Onsager's bound for 93 ions in a round harmonic trap

93 classical point ions move in three dimensions: 25 of kind A (charge q = 3, stiffness s = 1), 8 of kind B (charge q = 1, stiffness s = 2), 30 of kind C (charge q = 1, stiffness s = 4) and 30 of kind D (charge q = 1, stiffness s = 6). A pair at distance r has the energy qq′/r, and the trap gives each particle qsρ²/2, where ρ is its distance from the centre. A charge 10 of the same sign is fixed at the centre. Enclose the lowest energy E₀.

Bounds are rounded outwards (lower ones down, upper ones up). Percentage gaps come from the printed bounds.

Onsager's idea is to smear each charge over a ball of radius a. By Newton's theorem that can only lower the repulsions, and it adds the self-energy 3q²/(5a). The result is a charged fluid, whose energy is convex in its density, so it can't lie below the fluid's equilibrium.

The fluid. A layer that encloses the charge y balances at ρ³ = y/s, and adds (3/2)(sy²)^(1/3) per unit charge, whose integral is 0.9(sy⁵)^(1/3). Stiffer kinds lie inside, with empty gaps between them.
kind | y | ρ | energy
D | 10 to 40 | 1.186 to 1.882 | 689.21
C | 40 to 70 | 2.154 to 2.596 | 1030.22
B | 70 to 78 | 3.271 to 3.391 | 266.46
A | 78 to 153 | 4.273 to 5.348 | 2657.54
The total is 4643.43.

Smearing also raises a particle's trap energy by (3/10)qsa². The two costs are least at a³ = q/s, when the ball has the fluid's density, and then total 0.9q²/a. The table uses the unrounded a.
kind | a | cost each | cost in all
A | 1.4422 | 5.61623 | 140.41
B | 0.7937 | 1.13393 | 9.07
C | 0.63 | 1.42866 | 42.86
D | 0.5503 | 1.63541 | 49.06
Subtracting 241.40 gives E₀ ≥ 4402.0.

The best of 300 numerical descents gives 4402.0 ≤ E₀ ≤ 4435.6. Its particles lie at these ρ:
kind | fluid | crystal | 2a | median distance to the nearest particle of any kind
A | 4.27–5.35 | 25 at 4.71–4.76 | 2.88 | 2.48
B | 3.27–3.39 | 8 at 3.31–3.34 | 1.59 | 1.66
C | 2.15–2.60 | 30 at 2.32–2.37 | 1.26 | 1.10
D | 1.19–1.88 | 30 at 1.54–1.59 | 1.10 | 0.97

Overlapping balls account for 0.1% of the gap (uncertified, from unrounded values): 59 CD pairs within 1.18, the closest at 1.06 (under 0.1%) and 60 DD pairs within 1.10, the closest at 0.95 (0.1%). The rest is the smeared crystal's energy above the fluid's. Relative to the correlation energy, 207.8, by which the crystal undercuts the 4643.43 of the fluid, the gap is 16%. Other shapes, each at its best size, do no better:
smearing | lower bound | gap
hollow spheres | 4389.9 | 22%
Gaussian clouds | 4393.8 | 20%
balls of one radius, 0.908 | 4353.0 | 40%

By the virial theorem the trap holds a third of E₀, so in any ground state its energy is between 1467.3 and 1478.6.